Weighted clusters for the transverse-field Ising antiferromagnet on the Shastry–Sutherland lattice, J = (1, 0.4), h = 1.5

Spins 1/2 with Pauli matrices X, Y, Z sit on the infinite Shastry–Sutherland lattice (a square lattice with orthogonal diagonal dimers, equivalent to the tiling 3².4.3.4). Its 2D cell has four sites (A1 to A4), and A2(−1,0) is A2 shifted by (−1,0) cells. Each cell's ten bonds form two symmetry classes:
class 1, J₁ = 1: A1–A2, A1–A2(−1,0), A1–A3, A1–A3(0,1), A2–A4, A2–A4(0,1), A3–A4, A3–A4(−1,0) (making a connected net)
class 2, J₂ = 0.4: A1–A4(−1,1), A2–A3 (making dimers)
H = Σ J ZᵢZⱼ − h Σ Xᵢ counts each bond once, with h = 1.5. Bound the ground-state energy per site, e.

Bounds are rounded outwards (lower ones down, upper ones up), and a tiny safety margin can shift even round values. Gaps and percentages come from the printed numbers.

Let z₁, z₂ be the means of ⟨ZZ⟩ over each class and x that of ⟨X⟩ over the sites. Then e = 2z₁ + 0.2 z₂ − 1.5 x. A site's X term anticommutes with its half of its bonds, of norm 2.2. Their squares add, so e ≥ −√(1.5² + 2.2²) ≥ −2.6628.

Any state bounds e from above. These repeat a unit along the given cell vectors, perhaps with commuting or disjoint gates on top, so that interval arithmetic can evaluate them on the infinite lattice.
optimized unit | repeated by | e ≤
four unentangled spins | (1,0) (0,1) | −2.1125 + 10⁻⁶
four spins with 10 commuting gates exp(−iθSᶻSᶻ), one a bond, in local axes | (1,0) (0,1) | −2.1184
one 16-site cluster | (2,0) (0,2) | −2.1170
one 16-site cluster joined by three 4-site gates | (2,0) (0,2) | −2.1187

For Anderson's cluster bound, spread one cell's total couplings, 8 for z₁, 0.8 for z₂ and −6 for x, over the matching terms in a cluster, to make an operator W. Averaged over its symmetry copies, ⟨W⟩ = 4e in the ground state, so e ≥ λ/4 for its lowest eigenvalue λ. The weights can be tuned, and other terms added with weights that cancel over equivalent places, since neither changes that average. These are five of 46 clusters tried with tuned weights, each the best trade-off of bound and simplicity in its size range, except II, picked as a weaker contrast:
I, A1 with four of its five neighbours: A1, A2, A3, A2(−1,0), A3(0,1)
II, a class-1 bond with three of its seven neighbours: A1, A2, A3, A4, A3(0,1)
III, A1 with four of its five neighbours and two further sites: A1, A2, A3, A2(−1,0), A3(0,1), A1(−1,0), A1(0,1)
IV, A1 with its five neighbours and three further sites: A1, A4(−1,1), A2, A3, A4, A2(−1,0), A3(0,1), A4(−1,0), A4(0,1)
V, A1 with its five neighbours and five further sites: A1, A4(−1,1), A2, A3, A4, A2(−1,0), A3(0,1), A4(−1,0), A4(0,1), A1(1,0), A1(0,−1)

The table has certified lower bounds on e, with the number of free weights in brackets. The gap is from a row's best bound to the best trial state's energy, relative to that energy's magnitude, 2.1187.
cluster | sites | bonds by class | equal weights | tuned weights | added pair terms | added three-site terms | gap | seconds
I | 5 | 4+1 | −2.2679 | −2.1400 (3) | −2.1400 (5) | none free | 1.0% | 0.1
II | 5 | 5+1 | −2.1869 | −2.1486 (8) | −2.1470 (16) | −2.1470 (34) | 1.3% | 0.1
III | 7 | 6+1 | −2.2624 | −2.1294 (5) | −2.1263 (15) | −2.1262 (22) | 0.35% | 0.4
IV | 9 | 12+2 | −2.1453 | −2.1241 (11) | −2.1219 (41) | −2.1216 (170) | 0.14% | 22
V | 11 | 14+4 | −2.1978 | −2.1216 (14) | −2.1198 (63) | not run | 0.052% | 15
On V, tuned weights close 96% of the gap from −2.1978 and added pair terms 2.3%.

Number the sites of IV from 1 to 9. Each row's terms share its weight evenly.
for | terms | equal weight | mean in a ground state of that W | tuned weight
z₁ | 1–3, 1–4 | 4/3 | −0.823 | 2.6
z₁ | 1–6, 1–7 | 4/3 | −0.849 | 2.8
z₁ | 2–6, 2–7 | 4/3 | −0.707 | 0.9
z₁ | 3–5, 4–5 | 4/3 | −0.758 | 0.5
z₁ | 3–9, 4–8 | 4/3 | −0.767 | 0.4
z₁ | 6–8, 7–9 | 4/3 | −0.785 | 0.8
z₂ | 1–2 | 0.4 | 0.690 | 0.3
z₂ | 3–4 | 0.4 | 0.748 | 0.5
x | 1 | −2/3 | 0.345 | −2.2
x | 2 | −2/3 | 0.653 | −0.2
x | 3, 4 | −4/3 | 0.475 | −1
x | 5 | −2/3 | 0.534 | −0.2
x | 6, 7 | −4/3 | 0.413 | −1.9
x | 8, 9 | −4/3 | 0.524 | −0.5
Equal weights let x be 0.345 on site 1 but 0.653 on the equivalent site 2. Tuning gives these two terms the weights −2.2 and −0.20, and both means become 0.454 in a mixture of the tuned W's lowest states. With these rounded weights, interval Cholesky factorization proves W ≥ −8.4977, so e ≥ −2.1245. The table's −2.1241 comes from a separate certificate, with the weights tuned to seven decimals.

That optimum still tells apart operators that the lattice makes equivalent. Added terms equalize the set below, the best of up to four tried, using five of the 30 further free weights.
added terms | mean beforehand | weight
Y₁Y₃, Y₁Y₄ | 0.072 | 0.48
Y₁Y₆, Y₁Y₇ | 0.068 | −0.1
Y₂Y₆, Y₂Y₇ | 0.054 | −0.04
Y₃Y₅, Y₄Y₅ | 0.056 | −0.11
Y₃Y₉, Y₄Y₈ | 0.052 | −0.1
Y₆Y₈, Y₇Y₉ | 0.051 | −0.13
The 14 earlier weights are now 4.74, 2.33, 0.43, 0.21, 0.25, 0.04, 0.11, 0.69, −2.97, −0.12, −1.55, −0.08, −1.17, −0.11. With this rounding, W ≥ −8.4922, so e ≥ −2.1231, a gain of 0.0014. The table's −2.1219 comes from a separate certificate, with all 41 free weights tuned to seven decimals.

The best lower bound is the table's entry for V with added pair terms, whose certificate isn't printed. So −2.1198 ≤ e ≤ −2.1187. Diagonalizing 16 sites with periods (2,0) (0,2) gives an uncertified −2.1189.

Retuning cluster V, without added terms, at other values of h gives these bounds, beside its uncertified means:
h | e ≥ | z₁ | z₂ | x
0 | −1.8001 | −1.00 | 1.00 | 0.00
0.5 | −1.8349 | −0.98 | 0.98 | 0.14
1 | −1.9406 | −0.92 | 0.92 | 0.28
2 | −2.3913 | −0.61 | 0.55 | 0.64
2.5 | −2.7630 | −0.37 | 0.26 | 0.83
3.5 | −3.6633 | −0.19 | 0.05 | 0.94
Used as a trial state at another h, the original ground state has energy e + (−x)(h − 1.5), which can't be below that row's bound. Since e ≤ −2.1187, h = 2 gives x ≤ (−2.3913 + 2.1187)/(−0.5) ≤ 0.546 and h = 1 gives x ≥ (−1.9406 + 2.1187)/0.5 ≥ 0.356.